Intermediate Hamiltonians for a spiked oscillator

In the continuum in three dimensions, H = −∇² + V(r) (ħ = 1, mass ½), with V(r) = r² + 100/√r. Bound the lowest level E with ℓ = 0 and with ℓ = 1, by splitting off a solvable harmonic Hamiltonian H₀ and projecting the rest on N functions. Errors, in brackets, are relative to the kinetic energy.

Bounds are rounded outwards (lower ones down, upper ones up). Errors come from the printed numbers.

Write H = H₀ + W with W > 0. By Cauchy–Schwarz, W ≥ Σ|i⟩(B⁻¹)ᵢⱼ⟨j| for any N functions, where Bᵢⱼ = ⟨i|1/W|j⟩. Bazley takes H₀'s lowest eigenstates, so the levels are bounded below by those of an N×N matrix, but capped at the first level of H₀ that is left out. Ritz's upper bound uses ⟨i|W|j⟩ in place of B⁻¹. Integrals and eigenvalues are enclosed in interval arithmetic, and errors are measured from the middle of a validated node count's interval. The tables give that matrix's lowest eigenvalue, the cap, and the resulting bounds.

For ℓ = 0, 67.2566 < E < 67.2567, with a kinetic energy near 0.803, and the next level is between 70.447 and 70.448, with a kinetic energy near 2.41. The base potential r² leaves W = 100/√r. H₀'s levels begin 3, 7 and 11, and its first two reduced radial functions are r e^(−r²/2) and (1 − 2r²/3)r e^(−r²/2). In the first, ⟨1/W⟩ ≈ 0.01037051, whose inverse 96.4273 replaces ⟨W⟩ ≈ 102.277. For N = 2, with normalized functions, B ≈ [[0.01037051, −0.002116872], [−0.002116872, 0.01253103]] and B⁻¹ ≈ [[99.8711, 16.8713], [16.8713, 82.6520]].
N | matrix's lowest | cap | lower | Ritz | lower, next level
1 | 99.43 | 7 | 7.0 (7500%) | 105.3 (4740%) | 7.0 (2630%)
2 | 78.14 | 11 | 11.0 (7010%) | 79.6 (1540%) | 11.0 (2470%)
3 | 71.348 | 15 | 15.0 (6510%) | 71.90 (578%) | 15.0 (2300%)
4 | 68.622 | 19 | 19.0 (6010%) | 68.85 (198%) | 19.0 (2130%)
6 | 67.3053 | 27 | 27.0 (5010%) | 67.322 (8.1%) | 27.0 (1800%)
The cap sets the lower bound on E at N = 1, 2, 3, 4 and 6.

Lowering the base to r² − 6 makes W more nearly constant, but lowers the caps. In its lowest state, ⟨1/W⟩ ≈ 0.00973649, whose inverse 102.706 replaces ⟨W⟩ ≈ 108.277. For N = 2, with normalized functions, B ≈ [[0.009736486, −0.001866235], [−0.001866235, 0.01159485]] and B⁻¹ ≈ [[105.976, 17.0572], [17.0572, 88.9906]].
N | matrix's lowest | cap | lower | Ritz | lower, next level
1 | 99.71 | 1 | 1.0 (8250%) | 105.3 (4740%) | 1.0 (2880%)
2 | 78.23 | 5 | 5.0 (7750%) | 79.6 (1540%) | 5.0 (2720%)
3 | 71.389 | 9 | 9.0 (7250%) | 71.90 (578%) | 9.0 (2550%)
4 | 68.640 | 13 | 13.0 (6760%) | 68.85 (198%) | 13.0 (2380%)
6 | 67.3067 | 21 | 21.0 (5760%) | 67.322 (8.1%) | 21.0 (2050%)
The cap sets the lower bound on E at N = 1, 2, 3, 4 and 6.
The lowered base gives no better lower bound on E at any N up to 6.

For ℓ = 1, 67.4138 < E < 67.4139, with a kinetic energy near 0.962, and the next level is between 70.616 and 70.617, with a kinetic energy near 2.59. With the base r², H₀'s levels begin 5, 9 and 13, and its first two reduced radial functions are r²e^(−r²/2) and (1 − 2r²/5)r²e^(−r²/2). In the first, ⟨1/W⟩ ≈ 0.01209893, whose inverse 82.6519 replaces ⟨W⟩ ≈ 85.2305. For N = 2, with normalized functions, B ≈ [[0.01209893, −0.001913009], [−0.001913009, 0.01361129]] and B⁻¹ ≈ [[84.5304, 11.8804], [11.8804, 75.1382]].
N | matrix's lowest | cap | lower | Ritz | lower, next level
1 | 87.65 | 9 | 9.0 (6070%) | 90.3 (2380%) | 9.0 (2380%)
2 | 74.652 | 13 | 13.0 (5660%) | 75.51 (842%) | 13.0 (2220%)
3 | 70.021 | 17 | 17.0 (5240%) | 70.38 (308%) | 17.0 (2070%)
4 | 68.1905 | 21 | 21.0 (4820%) | 68.327 (95%) | 21.0 (1920%)
6 | 67.4300 | 29 | 29.0 (3990%) | 67.437 (2.4%) | 29.0 (1610%)
The cap sets the lower bound on E at N = 1, 2, 3, 4 and 6.

Lowering the base to r² − 6 makes W more nearly constant, but lowers the caps. In its lowest state, ⟨1/W⟩ ≈ 0.01126026, whose inverse 88.8079 replaces ⟨W⟩ ≈ 91.2305. For N = 2, with normalized functions, B ≈ [[0.01126026, −0.001657191], [−0.001657191, 0.01253418]] and B⁻¹ ≈ [[90.5702, 11.9746], [11.9746, 81.3651]].
N | matrix's lowest | cap | lower | Ritz | lower, next level
1 | 87.81 | 3 | 3.0 (6700%) | 90.3 (2380%) | 3.0 (2610%)
2 | 74.713 | 7 | 7.0 (6280%) | 75.51 (842%) | 7.0 (2460%)
3 | 70.049 | 11 | 11.0 (5860%) | 70.38 (308%) | 11.0 (2300%)
4 | 68.2021 | 15 | 15.0 (5450%) | 68.327 (95%) | 15.0 (2150%)
6 | 67.4305 | 23 | 23.0 (4620%) | 67.437 (2.4%) | 23.0 (1840%)
The cap sets the lower bound on E at N = 1, 2, 3, 4 and 6.
The lowered base gives no better lower bound on E at any N up to 6.